Ground state of 8 particles with the logarithmic repulsion −ln r on an oblate spheroid

8 identical classical particles lie on the spheroid ρ² + (z/0.25)² = 1 (ρ is the distance from the z axis). Each of the 28 pairs adds v = −ln r, with r the straight-line distance. Enclose the lowest energy E₀ over all configurations.

Bounds are rounded outwards (lower ones down, upper ones up). Gaps come from the printed bounds.

The tangent in r² at r = 1.51 gives v ≥ 0.08789 − 0.21929r² (rounded outwards). All points lie in a ball of squared radius 1, so Σ_pairs r² ≤ 64, and E₀ ≥ −11.58. A regular 8-gon at ρ = 1 has the distances 0.765, 1.414, 1.848, 2. Unrounded, they give v = 0.2674000, −0.3465736, −0.6139736, −0.6931472, so E₀ ≤ −8.31776.

The best of 600 numerical descents (point group D8h), with its particles grouped by place on the meridian, and with distances and energies from the unrounded positions:
particles | ρ | z | azimuths φ (°) | nearest r | Σv within
8 | 1 | 0 | 0 45 90 135 180 225 270 315 | 0.765 | −8.317766
The total, verified and rounded up, gives E₀ ≤ −8.31776.

Let K(x, x′) = Σ_m K_m(s, s′) cos m(φ − φ′), s being the place on the meridian. If each K_m is a positive semidefinite form in a few functions of s, then Σ_ij K, with i = j included, is a sum of squares. Subtracting it and sharing the one-body terms among the pairs gives E₀ ≥ 28 min [v − 2K(x, x′) + W(x) + W(x′)] with W = −K(x, x)/7. With functions adapted to the trial configuration above, a semidefinite program picks K at sampled positions, and the minimum is then bounded rigorously on small cells that cover all positions. Its dual, the relaxed optimum, is a pair distribution that no configuration need have. The table gives its (uncertified) particle count and mean z. Gaps are relative to 8a|v′(a)| = 8.00, with a = 0.765 the median nearest distance.
functions for m = 0, 1, … | relaxed optimum | lower bound | gap | seconds
2 1 1 | 8 at ≈0 | −9.53 | 15% | 7.3
4 1 1 1 1 | 8 at ≈0 | −8.466 | 1.9% | 6.9
5 3 3 1 1 1 | 8 at ≈0 | −8.3496 | 0.40% | 8.4
7 5 4 3 3 1 1 1 1 | 8 at ≈0 | −8.31865 | 0.011% | 6.0

A harmonic costs nothing on a thin ring where its own sum vanishes. On the trial's largest row, the unrounded angles give Σ_ij cos m(φ − φ′) = 0, 0, 0, 0, 0, 0, 0, 64 for m = 1 to 8. Most of the best kernel's gap of 0.00089 is lost in passing from sampled positions to whole cells.

In all, −8.31865 ≤ E₀ ≤ −8.31776, a gap of 0.011% against the tangent's 41%.